Choosing among the T1 and T2′ conditions

Example 1: isodiazene with its N1–H4 bond stretched to 1.20 Å, in 6-31G

Isodiazene (H₂N₂, SMILES [NH2+]=[N-], with its heavy atoms numbered from the left), with its N1–H4 bond stretched from 1.06 to 1.20 Å. Its nuclei are fixed at these points, in Å:
N1 −0.022 −0.44 0
N2 0.018 0.747 0
H3 −0.918 −1.004 0
H4 0.947 −1.147 0
We keep 12 electrons in 20 localized RHF/6-31G orbitals, and freeze 4 core electrons. Filled in Hartree–Fock: 1 = σ(N1–N2), 2 = πz(N1–N2), 3 = σ(N1–H3), 4 = σ(N1–H4), 5 = sp(N2), 6 = p(N2). Empty: 7 = σ*(N1–N2), 8 = πz*(N1–N2), 9 = σ*(N1–H3), 10 = σ*(N1–H4). Outer (empty, and beyond the valence shells): 11–14 = s, px, py, pz on N1; 15–18 = s, px, py, pz on N2; 19 = s on H3; 20 = s on H4.

H is the Hamiltonian in these orbitals, defined by its integrals rounded to doubles, and E₀ is its lowest singlet energy, in this finite basis and not the continuum. Energies are in millihartree, measured from the Hartree–Fock energy, rounded to −109.89072 hartree. Hartree–Fock means the solution that our iterations reach, which need not be the lowest. Bounds are proved, rounding errors included, and other numbers are only computed. The bounds are rounded outwards, and the windows between them come from the printed numbers. A solve can stop short of its optimum, usually by under 0.1 millihartree, so two solves of the same program can differ slightly.

A lower bound L comes from a semidefinite program that writes H − L as a sum of squares, plus terms that vanish at this electron number and spin. The P, Q and G conditions supply the squares O†O in which O is a sum of terms a_p a_q (P), of terms a†_p a†_q (Q), or of terms a†_p a_q and a constant (G). The T2′ condition supplies (C + u)†(C + u) + (C + v)(C + v)†, whose three-body parts cancel. Here C is a sum of cubic terms a†_p a_q a_r, and u and v are sums of single annihilators. The T1 condition supplies C†C + CC† with C a sum of terms a_p a_q a_r. For a singlet, T1 and T2′ each split by the spin of C, into a doublet and a quartet part. The quartet part of T2′ has no u or v, so it is plain T2. The dual program minimizes the energy over one- and two-electron density matrices that give the vanishing terms a zero mean and no allowed square a negative one. No real state need have these relaxed density matrices. A square's mean is a quadratic form in its coefficients, so each condition says that this form's matrix has no negative eigenvalue. To write it, we normal-order the terms with respect to Hartree–Fock, and count distinct products of spin-orbital operators as orthonormal.

An upper bound comes from a trial state, for which we try two or more choices of orbitals and starting point, suggested by a rough solve with the whole T2′ doublet, and keep the most promising. Apart from the bound, we compute the state's second-order perturbation correction, from a random sample of its terms if there are too many to sum.

A selected-CI trial state of about 1.9 million determinants in localized orbitals gives E₀ ≤ −241.7, and second-order perturbation theory would lower its energy by 0.19. P and G alone give E₀ ≥ −335.5, so the window between the bounds is 93.8 wide.

P, Q, G and the whole T2′ doublet give E₀ ≥ −244.3, a window of 2.6. All of T1 and the T2 quartet add less than 0.1 to that.

In full, the cubic conditions have 2660 rows (T1 doublet), 1140 rows (T1 quartet), 8000 rows (T2′ doublet) and 3800 rows (T2 quartet), one for each independent cubic term. We now start again without them, and add only some at a time, chosen by where their three orbital indices lie. Each round tries several additions, and keeps the one that gains most per new row. We stop after nine rounds, or sooner if we have fewer than four additions to try, or if what is left to gain is under 3% of the rise from our first bound to the whole T2′ doublet's. The sets of orbitals are these.
set | what it holds | orbitals
occupied | the filled orbitals | 1–6
valence | the valence orbitals | 1–10
N1 | the orbitals that involve N1 | 1–4, 7–14
correlated | the orbitals whose occupation changes most in the trial state | 2, 8, 10

Before trying a change, we find the lowest and the fifth-lowest eigenvalue of the enlarged matrix at the present relaxed density matrices, in thousandths. A negative eigenvalue is a violation, and any above −0.05 is shown as 0.

For each cubic condition we consider all its rows, those with a repeated index, and those with at least one, two or three indices in each set. A round's candidates are the ones that would add at least 20 rows and at least 25% to our cubic rows, with only one of each size for each condition. If there are more than nine, we make a quick estimate of the lowest eigenvalue with each, and try the six with the lowest ratio of that to √(new rows), and three others at random. We also try Q in every round until we add it.

Round 1. We try Q and 9 of the 51 candidates.
addition | new rows | lowest eigenvalue | fifth
(a) Q, in full | 400 | −118.5 | −11.9
(b) T1 doublet, all three indices in the valence set | 330 | −109.9 | −26.5
(c) T1 doublet, at least two indices in the correlated set | 161 | −21.0 | −18.0
(d) T1 doublet, a repeated index | 380 | −113.6 | −113.0
(e) T2′ doublet, all three indices in the N1 set | 1728 | −58.4 | −31.3
(f) T2′ doublet, all three indices in the valence set | 1000 | −157.5 | −118.0
(g) T2′ doublet, all three indices in the correlated set | 27 | −19.1 | 0
(h) T2′ doublet, a repeated index | 1160 | −152.5 | −116.2
(i) T2 quartet, all three indices in the valence set | 450 | −56.1 | −24.5
(j) T2 quartet, at least two indices in the correlated set | 213 | −52.5 | −13.7
Gains (here and below, from the unrounded bounds), largest first: (f) 37.7, (h) 30.7, (e) 29.3, (a) 23.4, (i) 21.1, (b) 19.6, (d) 14.4, (j) 6.8, (c) 3.2, (g) 0.85.
We add (b), which gives E₀ ≥ −315.9, a window of 74.2.

Round 2, with 330 rows of T1 doublet. We try Q and 9 of the 46 candidates.
addition | new rows | lowest eigenvalue | fifth
(a) Q, in full | 400 | −19.0 | −4.0
(b) T1 doublet, at least two indices in the N1 set | 1428 | −14.5 | −13.4
(c) T1 doublet, at least two indices in the correlated set | 90 | −7.2 | −2.3
(d) T1 doublet, a repeated index | 290 | −16.5 | −15.7
(e) T1 quartet, in full | 1140 | −7.6 | −5.3
(f) T2′ doublet, all three indices in the valence set | 1000 | −27.4 | −16.5
(g) T2′ doublet, at least two indices in the correlated set | 486 | −16.7 | −6.1
(h) T2′ doublet, a repeated index | 1160 | −28.5 | −13.2
(i) T2 quartet, at least two indices in the occupied set | 804 | −14.4 | −5.1
(j) T2 quartet, at least two indices in the correlated set | 213 | −11.6 | −0.7
Gains, largest first: (f) 18.1, (b) 15.3, (h) 13.7, (a) 9.0, (d) 7.0, (e) 5.6, (i) 5.5, (g) 2.6, (c) 1.1, (j) 0.93.
We add (d), which gives E₀ ≥ −308.9, a window of 67.2.

Round 3, with 620 rows of T1 doublet. We try Q and 9 of the 42 candidates.
addition | new rows | lowest eigenvalue | fifth
(a) Q, in full | 400 | −10.5 | −3.6
(b) T1 quartet, at least one index in the N1 set | 1084 | −6.4 | −4.7
(c) T2′ doublet, all three indices in the N1 set | 1728 | −16.2 | −8.3
(d) T2′ doublet, at least one index in the occupied set | 5256 | −33.3 | −20.1
(e) T2′ doublet, all three indices in the valence set | 1000 | −17.4 | −12.6
(f) T2′ doublet, at least two indices in the valence set | 4000 | −28.0 | −21.0
(g) T2′ doublet, at least one index in the valence set | 7000 | −33.6 | −23.0
(h) T2′ doublet, at least two indices in the correlated set | 486 | −8.5 | −5.4
(i) T2′ doublet, at least one index in the correlated set | 3087 | −26.7 | −14.2
(j) T2 quartet, at least one index in the valence set | 3350 | −9.7 | −6.6
Gains, largest first: (g) 64.4, (d) 61.0, (f) 52.6, (i) 25.0, (j) 20.7, (c) 15.0, (e) 12.9, (b) 4.3, (a) 3.6, (h) 1.5.
We add (f), which gives E₀ ≥ −256.2, a window of 14.5.

Round 4, with 620 rows of T1 doublet and 4000 rows of T2′ doublet. We try Q and 9 of the 17 candidates.
addition | new rows | lowest eigenvalue | fifth
(a) Q, in full | 400 | −2.6 | −0.4
(b) T1 doublet, at least one index in the occupied set | 1320 | −3.3 | −1.1
(c) T1 doublet, at least one index in the valence set | 1800 | −3.7 | −1.6
(d) T1 doublet, in full | 2040 | −3.7 | −2.4
(e) T2′ doublet, at least one index in the occupied set | 1800 | −5.0 | −2.7
(f) T2′ doublet, at least one index in the valence set | 3000 | −5.2 | −2.9
(g) T2′ doublet, at least one index in the N1 set | 3568 | −3.7 | −2.4
(h) T2′ doublet, in full | 4000 | −5.4 | −2.9
(i) T2 quartet, at least one index in the valence set | 3350 | −0.5 | −0.1
(j) T2 quartet, in full | 3800 | −0.6 | −0.1
Gains, largest first: (h) 11.9, (f) 11.8, (e) 10.4, (g) 10.0, (d) 2.4, (c) 2.2, (a) 1.3, (b) 1.2, (i) 0.05, (j) 0.05.
We add (e), which gives E₀ ≥ −245.8, a window of 4.1.

Example 2: trans-diazene, in 6-31G

The definitions and methods carry over from above, with every symbol now referring to this example.

trans-diazene (H₂N₂, SMILES [H]/N=N/[H], with its heavy atoms numbered from the left). Its nuclei are fixed at these points, in Å:
H1 −0.637 −1.214 0
N2 0.188 −0.588 0
N3 −0.188 0.588 0
H4 0.637 1.214 0
We keep 12 electrons in 20 localized RHF/6-31G orbitals, and freeze 4 core electrons. Filled in Hartree–Fock: 1 = σ(H1–N2), 2 = sp(N2), 3 = σ(N2–N3), 4 = πz(N2–N3), 5 = sp(N3), 6 = σ(N3–H4). Empty: 7 = σ*(H1–N2), 8 = σ*(N2–N3), 9 = πz*(N2–N3), 10 = σ*(N3–H4). Outer (empty, and beyond the valence shells): 11 = s on H1; 12–15 = s, px, py, pz on N2; 16–19 = s, px, py, pz on N3; 20 = s on H4.

Energies are in millihartree, measured from the Hartree–Fock energy, rounded to −109.92846 hartree.

A selected-CI trial state of about 1 million determinants in natural orbitals gives E₀ ≤ −245.5, and second-order perturbation theory would lower its energy by 0.21. P, Q and G give E₀ ≥ −307.6, so the window between the bounds is 62.1 wide.

P, Q, G and the whole T2′ doublet give E₀ ≥ −247.6, a window of 2.1. All of T1 and the T2 quartet add less than 0.1 to that.

In full, the cubic conditions have 2660 rows (T1 doublet), 1140 rows (T1 quartet), 8000 rows (T2′ doublet) and 3800 rows (T2 quartet), one for each independent cubic term. The sets of orbitals are these.
set | what it holds | orbitals
occupied | the filled orbitals | 1–6
π | the π bonds and antibonds | 4, 9
empty | the empty orbitals | 7–20
correlated | the orbitals whose occupation changes most in the trial state | 1–10

Round 1. We try 9 of the 50 candidates.
addition | new rows | lowest eigenvalue | fifth
(a) T1 doublet, all three indices in the empty set | 910 | 0 | 0
(b) T1 quartet, all three indices in the correlated set | 120 | −5.1 | −1.8
(c) T2′ doublet, at least two indices in the occupied set | 1728 | −17.1 | −10.1
(d) T2′ doublet, at least one index in the occupied set | 5256 | −27.7 | −20.3
(e) T2′ doublet, at least one index in the π set | 2168 | −20.4 | −12.9
(f) T2′ doublet, all three indices in the correlated set | 1000 | −15.7 | −13.3
(g) T2′ doublet, at least two indices in the correlated set | 4000 | −24.1 | −19.9
(h) T2′ doublet, a repeated index | 1160 | −10.4 | −6.0
(i) T2 quartet, at least one index in the empty set | 3710 | −8.8 | −7.1
Gains (here and below, from the unrounded bounds), largest first: (d) 57.3, (g) 51.4, (c) 29.9, (i) 22.0, (e) 18.8, (f) 15.4, (h) 9.4, (b) 1.2, (a) 0.00.
We add (c), which gives E₀ ≥ −277.7, a window of 32.2.

Round 2, with 1728 rows of T2′ doublet. We try 9 of the 32 candidates.
addition | new rows | lowest eigenvalue | fifth
(a) T1 doublet, all three indices in the empty set | 910 | 0 | 0
(b) T1 quartet, at least one index in the empty set | 1120 | −1.8 | −1.5
(c) T2′ doublet, at least one index in the occupied set | 3528 | −9.5 | −6.5
(d) T2′ doublet, at least one index in the π set | 1540 | −8.7 | −4.9
(e) T2′ doublet, in full | 6272 | −11.4 | −8.1
(f) T2′ doublet, at least two indices in the correlated set | 2272 | −8.3 | −5.7
(g) T2′ doublet, at least one index in the correlated set | 5272 | −11.4 | −8.0
(h) T2′ doublet, a repeated index | 812 | −4.9 | −2.7
(i) T2 quartet, at least one index in the correlated set | 3350 | −3.3 | −2.3
Gains, largest first: (e) 30.1, (g) 30.0, (c) 27.4, (f) 21.5, (d) 13.0, (h) 8.4, (i) 5.3, (b) 0.73, (a) 0.00.
We add (h), which gives E₀ ≥ −269.3, a window of 23.8.

Round 3, with 2540 rows of T2′ doublet. We try 9 of the 28 candidates.
addition | new rows | lowest eigenvalue | fifth
(a) T1 quartet, at least one index in the empty set | 1120 | −0.9 | −0.6
(b) T2′ doublet, at least one index in the occupied set | 3276 | −5.5 | −4.0
(c) T2′ doublet, at least one index in the π set | 1404 | −4.8 | −3.3
(d) T2′ doublet, in full | 5460 | −7.1 | −4.9
(e) T2′ doublet, at least two indices in the correlated set | 2040 | −5.2 | −3.4
(f) T2′ doublet, at least one index in the correlated set | 4740 | −7.0 | −4.8
(g) T2 quartet, at least two indices in the occupied set | 804 | −0.4 | 0
(h) T2 quartet, at least one index in the π set | 1046 | −1.9 | 0
(i) T2 quartet, at least one index in the empty set | 3710 | −1.6 | −1.0
Gains, largest first: (d) 21.7, (f) 21.7, (b) 20.4, (e) 17.9, (c) 11.0, (i) 1.5, (h) 0.37, (a) 0.20, (g) 0.02.
We add (e), which gives E₀ ≥ −251.4, a window of 5.9.

Round 4, with 4580 rows of T2′ doublet. We try 9 of the 17 candidates.
addition | new rows | lowest eigenvalue | fifth
(a) T1 doublet, at least one index in the empty set | 2590 | −0.8 | −0.3
(b) T1 doublet, at least one index in the correlated set | 2330 | −0.7 | 0
(c) T1 doublet, in full | 2660 | −0.8 | −0.3
(d) T2′ doublet, at least one index in the occupied set | 1620 | −1.3 | −0.6
(e) T2′ doublet, in full | 3420 | −1.6 | −0.8
(f) T2′ doublet, at least one index in the correlated set | 2700 | −1.5 | −0.8
(g) T2 quartet, at least one index in the occupied set | 2526 | 0 | 0
(h) T2 quartet, at least one index in the empty set | 3710 | 0 | 0
(i) T2 quartet, at least one index in the correlated set | 3350 | 0 | 0
Gains, largest first: (e) 3.8, (f) 3.7, (d) 3.2, (c) 0.33, (a) 0.32, (b) 0.25, (g) 0.00, (h) 0.00, (i) 0.00.
We add (d), which gives E₀ ≥ −248.2, a window of 2.7.

Example 3: cis-diazene, in 6-31G

The definitions and methods carry over from above, with every symbol now referring to this example.

cis-diazene (H₂N₂, SMILES [H]/N=N\[H], with its heavy atoms numbered from the left). Its nuclei are fixed at these points, in Å:
H1 0 −1.109 −0.799
N2 0 −0.602 0.114
N3 0 0.602 0.114
H4 0 1.109 −0.799
We keep 12 electrons in 20 localized RHF/6-31G orbitals, and freeze 4 core electrons. Filled in Hartree–Fock: 1 = σ(H1–N2), 2 = sp(N2), 3 = σ(N2–N3), 4 = πx(N2–N3), 5 = sp(N3), 6 = σ(N3–H4). Empty: 7 = σ*(H1–N2), 8 = σ*(N2–N3), 9 = πx*(N2–N3), 10 = σ*(N3–H4). Outer (empty, and beyond the valence shells): 11 = s on H1; 12–15 = s, px, py, pz on N2; 16–19 = s, px, py, pz on N3; 20 = s on H4.

Energies are in millihartree, measured from the Hartree–Fock energy, rounded to −109.91305 hartree.

A selected-CI trial state of about 1 million determinants in localized orbitals gives E₀ ≤ −245.1, and second-order perturbation theory would lower its energy by 0.37. P, Q and G give E₀ ≥ −310.1, so the window between the bounds is 65.0 wide.

P, Q, G and the whole T2′ doublet give E₀ ≥ −247.5, a window of 2.4. All of T1 and the T2 quartet add less than 0.1 to that.

In full, the cubic conditions have 2660 rows (T1 doublet), 1140 rows (T1 quartet), 8000 rows (T2′ doublet) and 3800 rows (T2 quartet), one for each independent cubic term. The sets of orbitals are these.
set | what it holds | orbitals
occupied | the filled orbitals | 1–6
N2 | the orbitals that involve N2 | 1–4, 7–9, 12–15
valence | the valence orbitals | 1–10
correlated | the orbitals whose occupation changes most in the trial state | 1, 2, 4–7, 9, 10

Round 1. We try 9 of the 55 candidates.
addition | new rows | lowest eigenvalue | fifth
(a) T1 doublet, at least two indices in the occupied set | 574 | −5.2 | −3.3
(b) T1 quartet, all three indices in the valence set | 120 | −4.5 | −2.1
(c) T1 quartet, all three indices in the correlated set | 56 | −3.0 | −0.5
(d) T2′ doublet, at least two indices in the occupied set | 1728 | −17.1 | −10.6
(e) T2′ doublet, all three indices in the valence set | 1000 | −16.3 | −12.9
(f) T2′ doublet, at least two indices in the valence set | 4000 | −25.0 | −19.7
(g) T2′ doublet, all three indices in the correlated set | 512 | −11.6 | −8.1
(h) T2′ doublet, a repeated index | 1160 | −11.2 | −5.6
(i) T2 quartet, all three indices in the valence set | 450 | −6.6 | −5.6
Gains (here and below, from the unrounded bounds), largest first: (f) 53.6, (d) 31.2, (e) 16.8, (h) 9.9, (i) 6.3, (g) 3.8, (a) 1.7, (b) 1.3, (c) 0.25.
We add (d), which gives E₀ ≥ −278.9, a window of 33.8.

Round 2, with 1728 rows of T2′ doublet. We try 9 of the 38 candidates.
addition | new rows | lowest eigenvalue | fifth
(a) T1 doublet, at least one index in the valence set | 2330 | −3.9 | −2.7
(b) T1 quartet, at least one index in the valence set | 1020 | −2.0 | −1.4
(c) T1 quartet, at least one index in the correlated set | 920 | −1.8 | −1.2
(d) T2′ doublet, at least one index in the occupied set | 3528 | −9.4 | −6.6
(e) T2′ doublet, all three indices in the N2 set | 931 | −6.9 | −3.9
(f) T2′ doublet, at least two indices in the valence set | 2272 | −8.6 | −5.9
(g) T2′ doublet, at least one index in the valence set | 5272 | −11.6 | −8.3
(h) T2′ doublet, at least two indices in the correlated set | 1476 | −7.0 | −4.7
(i) T2′ doublet, at least one index in the correlated set | 4578 | −11.1 | −8.1
Gains, largest first: (g) 31.3, (i) 28.7, (d) 28.5, (f) 22.4, (h) 14.9, (e) 11.7, (a) 4.6, (b) 1.0, (c) 0.62.
We add (e), which gives E₀ ≥ −267.2, a window of 22.1.

Round 3, with 2659 rows of T2′ doublet. We try 9 of the 30 candidates.
addition | new rows | lowest eigenvalue | fifth
(a) T1 doublet, at least one index in the N2 set | 2420 | −1.8 | −1.1
(b) T1 quartet, at least one index in the N2 set | 1056 | −1.2 | −0.7
(c) T2′ doublet, at least one index in the occupied set | 2940 | −7.0 | −3.6
(d) T2′ doublet, at least two indices in the valence set | 1741 | −6.3 | −3.6
(e) T2′ doublet, at least one index in the valence set | 4405 | −8.4 | −4.5
(f) T2′ doublet, at least two indices in the correlated set | 1180 | −5.3 | −2.7
(g) T2′ doublet, at least one index in the correlated set | 3847 | −8.2 | −4.4
(h) T2′ doublet, in full | 5341 | −8.5 | −4.6
(i) T2 quartet, at least two indices in the valence set | 1900 | −2.0 | −0.7
Gains, largest first: (h) 19.7, (e) 19.6, (g) 18.7, (c) 18.2, (d) 13.9, (f) 10.6, (a) 0.98, (i) 0.60, (b) 0.25.
We add (f), which gives E₀ ≥ −256.6, a window of 11.5.

Round 4, with 3839 rows of T2′ doublet. We try 9 of the 24 candidates.
addition | new rows | lowest eigenvalue | fifth
(a) T1 doublet, at least one index in the N2 set | 2420 | −0.7 | −0.3
(b) T1 doublet, in full | 2660 | −1.4 | −0.6
(c) T2′ doublet, at least one index in the occupied set | 2016 | −2.9 | −1.4
(d) T2′ doublet, at least two indices in the N2 set | 1857 | −1.4 | −0.8
(e) T2′ doublet, at least one index in the N2 set | 3621 | −2.9 | −1.6
(f) T2′ doublet, at least one index in the valence set | 3225 | −3.3 | −1.7
(g) T2′ doublet, at least one index in the correlated set | 2667 | −2.9 | −1.5
(h) T2′ doublet, in full | 4161 | −3.4 | −1.7
(i) T2 quartet, at least one index in the correlated set | 3008 | 0 | 0
Gains, largest first: (h) 9.2, (f) 9.0, (c) 8.2, (g) 8.1, (e) 7.6, (d) 3.8, (b) 0.81, (a) 0.25, (i) 0.00.
We add (c), which gives E₀ ≥ −248.5, a window of 3.4.